Lower bounds from smaller clusters, for charges (+3, −3, +4, −3) of masses (3, 1.5, 1, 1)

Four point charges move in continuous three-dimensional space, with H = Σ pᵢ²/2mᵢ + Σᵢ<ⱼ qᵢqⱼ/rᵢⱼ and ħ = 1. Particles 1 to 4 have charges +3, −3, +4, −3 and masses 3, 1.5, 1, 1. E is the bottom of the spectrum, at zero total momentum. Labels such as 12 name groups of particles. Bound E by splitting H.

Bounds are rounded outwards (lower ones down, upper ones up), with each ν in the sums over pairs rounded down. Gaps, and percentages of them, come from the printed numbers.

If H is split into pieces, E is at least the sum of their ground energies. An attraction −g/r with kinetic energy νk²/2, where the momentum k is conjugate to the separation, has the ground energy −g²/(2ν). An isolated pair has ν = 1/mᵢ + 1/mⱼ:
attracting pairs | g | ν | energy alone
12 | 9 | 1 | −40.5
14 | 9 | 4/3 | −30.38
23 | 12 | 5/3 | −43.2
34 | 12 | 2 | −36

Drop the repulsions (13, 24) and divide each particle's kinetic energy equally among its attractions. Rounded down, the pairs get ν₁₂ = 0.5; ν₁₄ = 2/3; ν₂₃ = 5/6; ν₃₄ = 1, so E ≥ −½[81/0.5 + 81/(2/3) + 144/(5/6) + 144/1] = −300.15. Better, particle 1 gives 0.62 to 12 and 0.38 to 14; 2 gives 0.66 to 12 and 0.34 to 23; 3 gives 0.63 to 23 and 0.37 to 34; 4 gives 0.51 to 14 and 0.49 to 34. Then ν₁₂ = 0.6466; ν₁₄ = 0.6366; ν₂₃ = 0.8566; ν₃₄ = 0.86, and E ≥ −½[81/0.6466 + 81/0.6366 + 144/0.8566 + 144/0.86] ≥ −294.03.

At zero total momentum p₁ can be eliminated, and any combination Σcₙpₙ with cⱼ − cᵢ = 1 (and c₁ = 0) is conjugate to the separation of i and j. A semidefinite program picks
k₁₂ = p₂ + 0.538p₃ + 0.33p₄, ν₁₂ = 0.787
k₁₄ = 0.244p₂ + 0.423p₃ + p₄, ν₁₄ = 0.915
k₂₃ = −0.332p₂ + 0.668p₃ + 0.174p₄, ν₂₃ = 1.238
k₃₄ = −0.124p₂ − 0.535p₃ + 0.465p₄, ν₃₄ = 1.358
To three decimals, Σνk² is 0.999p₂² + 1.333p₃² + 1.332p₄² + 0.667p₂·p₃ + 0.666p₂·p₄ + 0.666p₃·p₄, and twice the kinetic energy is p₂² + 1.333p₃² + 1.333p₄² + 0.667p₂·p₃ + 0.667p₂·p₄ + 0.667p₃·p₄. Unrounded, the latter minus the former is positive semidefinite. So E ≥ −½[81/0.787 + 81/0.915 + 144/1.238 + 144/1.358] ≥ −206.91.

A triple can also keep part of a repulsion. Each takes a positive part of the kinetic form, which fixes its three ν (rounded here, with their shares of the isolated values; the rest of each is spent in triples that lack that pair). Its energy is at least inf (hφ)/φ for its Hamiltonian h and any φ > 0 (Barta). Here log φ is a polynomial of 255 terms in compactified distances, and Bernstein expansions verify the infimum. With optimized shares:
124: potential −3.15/r₁₂ − 4.05/r₁₄ + 3.87/r₂₄, with ν₁₂ = 0.3386 (34%), ν₁₄ = 0.5111 (38%), ν₂₄ = 0.0922 (5.5%). Its pair 14 alone would have −16.05, and the triple is above −16.152.
123: potential −5.85/r₁₂ − 7.2/r₂₃ + 7.08/r₁₃, with ν₁₂ = 0.6424 (64%), ν₂₃ = 0.8957 (54%), ν₁₃ = 0.1425 (11%). Its pair 23 alone would have −28.94, and the triple is above −29.133.
234: potential −4.8/r₂₃ − 6/r₃₄ + 5.13/r₂₄, with ν₂₃ = 0.7192 (43%), ν₃₄ = 0.9445 (47%), ν₂₄ = 0.0794 (4.8%). Its pair 34 alone would have −19.06, and the triple is above −20.617.
134: potential −4.95/r₁₄ − 6/r₃₄ + 4.92/r₁₃, with ν₁₄ = 0.7609 (57%), ν₃₄ = 0.9724 (49%), ν₁₃ = 0.0858 (6.4%). Its pair 34 alone would have −18.51, and the triple is above −21.151.
So E ≥ −16.152 − 29.133 − 20.617 − 21.151 ≥ −87.06.

From above, 200 correlated Gaussians give E ≤ −77.65, in ball arithmetic. Relative to that energy:
pieces | E ≥ | gap | seconds
pairs, equal shares | −300.15 | 287% | –
pairs, tuned shares | −294.03 | 279% | –
pairs, mixed momenta | −206.91 | 166% | 0.04
triples | −87.06 | 12% | 70
Thus −87.06 ≤ E ≤ −77.65, from the row for triples. Triples close 93% of the gap that pairs leave.

The rest is uncertified. The triples' own trial energies add up to −86.59, so up to about 5.0% of their gap comes from bounding them, and the rest from the splitting. With the repulsions dropped, the best triples would give about −201. In the Gaussian state the repulsion is 35.3 (13) and 27.3 (24), or 48% of the pairs' gap of 129.26. Each triple's mean in that state exceeds its bound. The last column is the loss, relative to |E|, of the best splitting without that triple and its copies.
triple | mean | excess, over all copies | loss without it
124 | −14.162 | 1.990 | 8.2%
123 | −26.906 | 2.227 | 30%
234 | −17.816 | 2.801 | 21%
134 | −18.773 | 2.378 | 21%

The relaxations' optimal ⟨1/r⟩, beside the Gaussian state's:
pairs | coupling | pairs' optimum | triples' optimum | Gaussians
12 | −9 | 11.4 | 6.9 | 7.29
13 | +12 | dropped | 3.0 | 2.94
14 | −9 | 9.84 | 5.4 | 4.13
23 | −12 | 9.69 | 5.4 | 4.36
24 | +9 | dropped | 3.0 | 3.03
34 | −12 | 8.84 | 5.1 | 5.23